Second-order bounds on the C2–O6 spin correlation in imidazol-2-one

Imidazol-2-one, C₃H₄N₂O, is the planar ring NH–C(O)–NH–CH–CH, numbered 1 to 5 in that order, with O6 on C2. The ring atoms lie on a circle in the yz plane, with z pointing from its centre to C2 and numbers increasing from +z towards +y, and outside bonds are radial. Its bonds, and their symmetric copies, are N1–C2 = 1.39, N3–C4 = 1.39, C4–C5 = 1.36, C2–O6 = 1.22, N–H = 1.01 and C–H = 1.09 Å. Ĥ is the Coulomb Hamiltonian of 8 π electrons (36 more are frozen) in 6 orbitals: π₁² π₂² π₃² π₄² of Hartree–Fock (RHF) in cc-pVDZ, and the 2 virtual π combinations closest to the STO-3G space. Its rounded integrals define a finite-basis problem, not the continuum one. Energies are in Eh, with totals counted from E(RHF) = −299.720 Eh. The Fock levels are π₁ −0.631 (26% on C2), π₂ −0.471 (52% on O6), π₃ −0.459 (45% each on N1 and N3), π₄ −0.296 (27% each on C4 and C5), π₅ 0.296 (45% each on C4 and C5) and π₆ 0.319 (59% on C2). Percentages are uncertified weights of orbitals on atoms and, below, of vectors in excitations i → a of the RHF determinant (only the largest are listed).

ψ is the lowest of 57 ¹A₁ states (in C₂v), and A is the C2–O6 spin correlation, the scalar product of the π spins on the two atoms. Operators are projected on these states. Atomic orbitals are the valence STO-3G functions, projected on the active orbitals and Löwdin-orthogonalized. Enclose ⟨A⟩ in ψ with a width quadratic in the error of the trial states φ: Ritz vectors in the Hartree–Fock determinant's Krylov spaces. A sharp floor under the second level may be used. Bounds are rounded outwards. Widths are taken from the printed bounds; other table entries, intermediate steps and diagnostics use unrounded values.

As exceptions, shares of the width and ratios quoted in the text come from the printed numbers. The bound s on the sine of φ's angle to ψ is rounded up.

On the ¹A₁ states, verified factorizations give A₋ = −0.75 ≤ A ≤ A₊ = 0.25. The second ¹A₁ level (84% π₄ → π₆), rounded down, is β = 0.327. A verified Cholesky factorization of Ĥ − β plus a rank-one term proves that only ψ lies below it (this step needs the whole matrix, and is not timed below). Let E and a be the means in φ, r = (Ĥ − E)φ, σ = ‖r‖ and f = (A − a)φ. By Temple and Eckart, the sine of φ's angle to ψ is at most s = σ/√(σ² + (β − E)²).

For x ⊥ φ, subtracting [Ĥ, |x⟩⟨φ| − |φ⟩⟨x|] from A leaves ⟨A⟩ unchanged since ψ is an eigenstate (the hypervirial theorem). In φ, the mean becomes a′ = a − 2⟨r, x⟩ and the spread ρ = ‖f − Kx‖, where K is Ĥ − E projected off φ. Splitting ψ along and across φ then puts ⟨A⟩ between a′ ∓ 2sρ + s²(A∓ − a′ ∓ 2σ‖x‖), and solving Kx ≈ f removes the term linear in s.

Krylov 6 has E = −0.0446 and σ = 0.002670, so s = 0.002670/√(0.002670² + 0.3716²) ≈ 0.00719. It has a = −0.2332750, ‖f‖ = 0.3472 and ⟨r, f⟩ = 0.000475. On f, K has mean 0.67321 and root mean square 0.75825, so the best multiple is x = (0.67321/0.75825²) f = 1.17 f, with ρ = 0.3472×√(1 − (0.67321/0.75825)²) ≈ 0.160. With x minimizing ρ among m vectors f, Kf, …:
m | ms | ρ | ‖x‖ | a′ | 2sρ | lower | upper
0 | – | 0.347 | 0 | −0.2332750 | 0.00499 | −0.239 | −0.228
1 | 0.2 | 0.160 | 0.407 | −0.2343872 | 0.00230 | −0.2368 | −0.2320
2 | 0.5 | 0.0457 | 0.659 | −0.2351789 | 0.000656 | −0.2359 | −0.2344
4 | 0.8 | 0.00846 | 0.700 | −0.2353352 | 0.000122 | −0.23549 | −0.23518
8 | 1 | 0.000190 | 0.703 | −0.2353545 | 2.73×10⁻⁶ | −0.235384 | −0.235326

At m = 8 the bounds are −0.2353545 − 2.73×10⁻⁶ − 5.16×10⁻⁵×(0.515 + 0.0038) and −0.2353545 + 2.73×10⁻⁶ + 5.16×10⁻⁵×(0.485 + 0.0038). The two terms in ρ are then 9.4% of the width, against 91% at m = 0. The last x is 47% π₄ → π₆, 26% π₂ → π₆ and 9.4% π₁ π₂ → π₆², and its largest contributions to a′ − a are −0.0012 (π₄ → π₆), −0.00038 (π₂ → π₆) and −0.00027 (π₁ π₂ → π₆²).

Diagonalization gives −0.2353555, from which these errors are counted. Each row uses the first m within 15% of its best width, and the last column divides its width by 0.0498, the distance from RHF's −0.1856 to the uncertified true −0.2354 (A₋ or A₊ marks a bound no better than that):
φ | dimension | σ | s | error of a | of the last a′ | width at m = 0 | m used | lower | upper | relative width
RHF | 1 | 0.205 | 0.531 | 0.050 | −0.0041 | 0.94 | 4 | −0.49 | 0.01 | 10
Krylov 2 | 2 | 0.0706 | 0.189 | 0.0078 | −2.0×10⁻⁵ | 0.30 | 8 | −0.258 | −0.214 | 0.88
Krylov 4 | 4 | 0.0109 | 0.0295 | 0.0048 | −5.4×10⁻⁶ | 0.043 | 8 | −0.23584 | −0.23491 | 0.019
Krylov 6 | 6 | 0.00267 | 0.00719 | 0.0021 | 9.3×10⁻⁷ | 0.011 | 8 | −0.235384 | −0.235326 | 0.0012
Krylov 8 | 8 | 0.000681 | 0.00184 | 0.00012 | −9.5×10⁻⁸ | 0.0027 | 16 | −0.2353573 | −0.2353539 | 6.8×10⁻⁵

From Krylov 2 to Krylov 8, s falls 100-fold, the plain width 110-fold and the corrected one 13000-fold. The RHF value, −0.18557348, is first excluded by Krylov 2, and Krylov 8 proves that correlation in this space lowers ⟨A⟩ by 0.0497804 to 0.0497839. ⟨A⟩ is negative, as Krylov 2 is the first to prove.